Is there a gap in a qutrit chain with the moves 02 ↔ 20 and 12 ↔ 21?

Each site of an infinite chain has the states |0⟩, |1⟩, |2⟩, and H = Σhᵢ, where hᵢ acts on 2 consecutive sites as 3P₁ + 2P₂ + (1/2)P₃, with orthogonal projectors on
P₁: 2|02⟩ − 3|20⟩
P₂: 2|12⟩ − 3|21⟩
P₃: |11⟩
Bound Δ, the infimum of the positive spectrum over all finite defects and domain walls between zero-energy states.

All bounds are rounded outwards (lower ones down, upper ones up). The percentage after “at least” comes from the printed bounds, and is rounded down.

The moves conserve the counts N(1) and N(2). Up to period 3, the repeating patterns on which no term acts are 0, 2, 01 and 001.

Upper bounds. H maps a finite defect in such patterns only to other shapes and positions of it, and any positive level among these is at least Δ (z is the Bloch phase per step, tried at ±1). A search of hundreds of defects for low levels gave these examples:
- …000 2 000… only hops, in steps of 1. On it 13H = 39 − 18z − 18z⁻¹. At z = 1 this is 3/13.
- …0101 2 0101… and …1010 2 1010… form a closed class, which travels in steps of 2. On it 13H = [[35,−12−18z⁻¹], [−12−18z,30]]. At z = 1 the lowest level is (65 − 5√145)/26 ≤ 0.1844.
- …222 1 222… only hops, in steps of 1. On it 13H = 26 − 12z − 12z⁻¹. At z = 1 this is 2/13.

On 3 sites, h₁+h₂ splits the strings on which it acts into connected classes:
002 020 200 (and 1 more with this spectrum): [[12,−18,0], [−18,39,−18], [0,−18,27]]/13, eigenvalues 0, 21/13, 57/13
011 (and 1 more with this spectrum): 1/2
012 021 201 (and 1 more with this spectrum): [[8,−12,0], [−12,30,−18], [0,−18,27]]/13, characteristic polynomial x(169x² − 845x + 798), eigenvalues 0, (65 − √1033)/26, (65 + √1033)/26
111: 1
112 121 211: [[29,−24,0], [−24,52,−24], [0,−24,49]]/26, characteristic polynomial 676x³ − 3380x² + 4325x − 1114, eigenvalues 0.343, 1.54, 3.12
122 212 221: [[8,−12,0], [−12,26,−12], [0,−12,18]]/13, eigenvalues 0, 14/13, 38/13

Lower bounds. Let εₘ be the least nonzero level of m consecutive terms with open ends. Terms more than 1 apart commute, so their products are ≥ 0, and ‖h‖ ≤ 3. Squaring the block and adding its translates, as Knabe did, then gives Δ ≥ (mεₘ − 3)/(m − 1), which no length below makes positive. A semidefinite program also finds a γ for which H² − γH splits into positive m-term pieces and positive distant products, so Δ ≥ γ.
m | largest matrix | εₘ ≥ | in the class of | unknowns in the program | γ | seconds
2 | 3 | 0.3434 | 112 | 3 | 0.153846 | 0.05
3 | 6 | 0.2744 | 1122 | – | not run | 0.03
4 | 10 | 0.2379 | 11222 | – | not run | 0.05
5 | 20 | 0.2162 | 112222 | – | not run | 0.1
6 | 35 | 0.2022 | 1122222 | – | not run | 0.3
7 | 70 | 0.1926 | 11222222 | – | not run | 0.7

A short certificate, checked exactly, is M = {h₁,h₂} + ΣᵢΣ_P aᵢ(P) g(P) Pᵢ ≥ 0, where h = Σg(P) P:
projector | g | a₁, a₂ | g − Σa
P₁ | 3 | 7/5, 94/65 | 2/13
P₂ | 2 | 12/13, 12/13 | 2/13
P₃ | 1/2 | 1/3, 1/78 | 2/13
The anticommutators have total weight 1 at distance 1, as in H², and farther terms commute and have products ≥ 0. So the translates of M add up to at most H² − (2/13)H, and Δ ≥ 2/13. On each class of connected states on which a term acts, M is
002 020 200 (and 1 more with this spectrum): [[1128,−2772,1620], [−2772,6870,−4068], [1620,−4068,2457]]/845, eigenvalues 0, 0.0618, 12.3
011: 1/156
012 021 201: [[480,−1440,1080], [−1440,4332,−3258], [1080,−3258,2457]]/845, eigenvalues 0, 0.00780, 8.59
102 120 210: [[1128,−2412,1080], [−2412,5178,−2340], [1080,−2340,1080]]/845, eigenvalues 0, 0.0308, 8.71
110: 1/6
111: 35/52
112 121 211: [[2738,−3816,1728], [−3816,7200,−5256], [1728,−5256,5413]]/2028, eigenvalues 0.00114, 1.06, 6.51
122 212 221: [[96,−240,144], [−240,600,−360], [144,−360,216]]/169, eigenvalues 0 (×2), 912/169

The certificate meets the last defect's level, so Δ = 2/13 exactly. The level ε₇ exceeds Δ by at least 25%.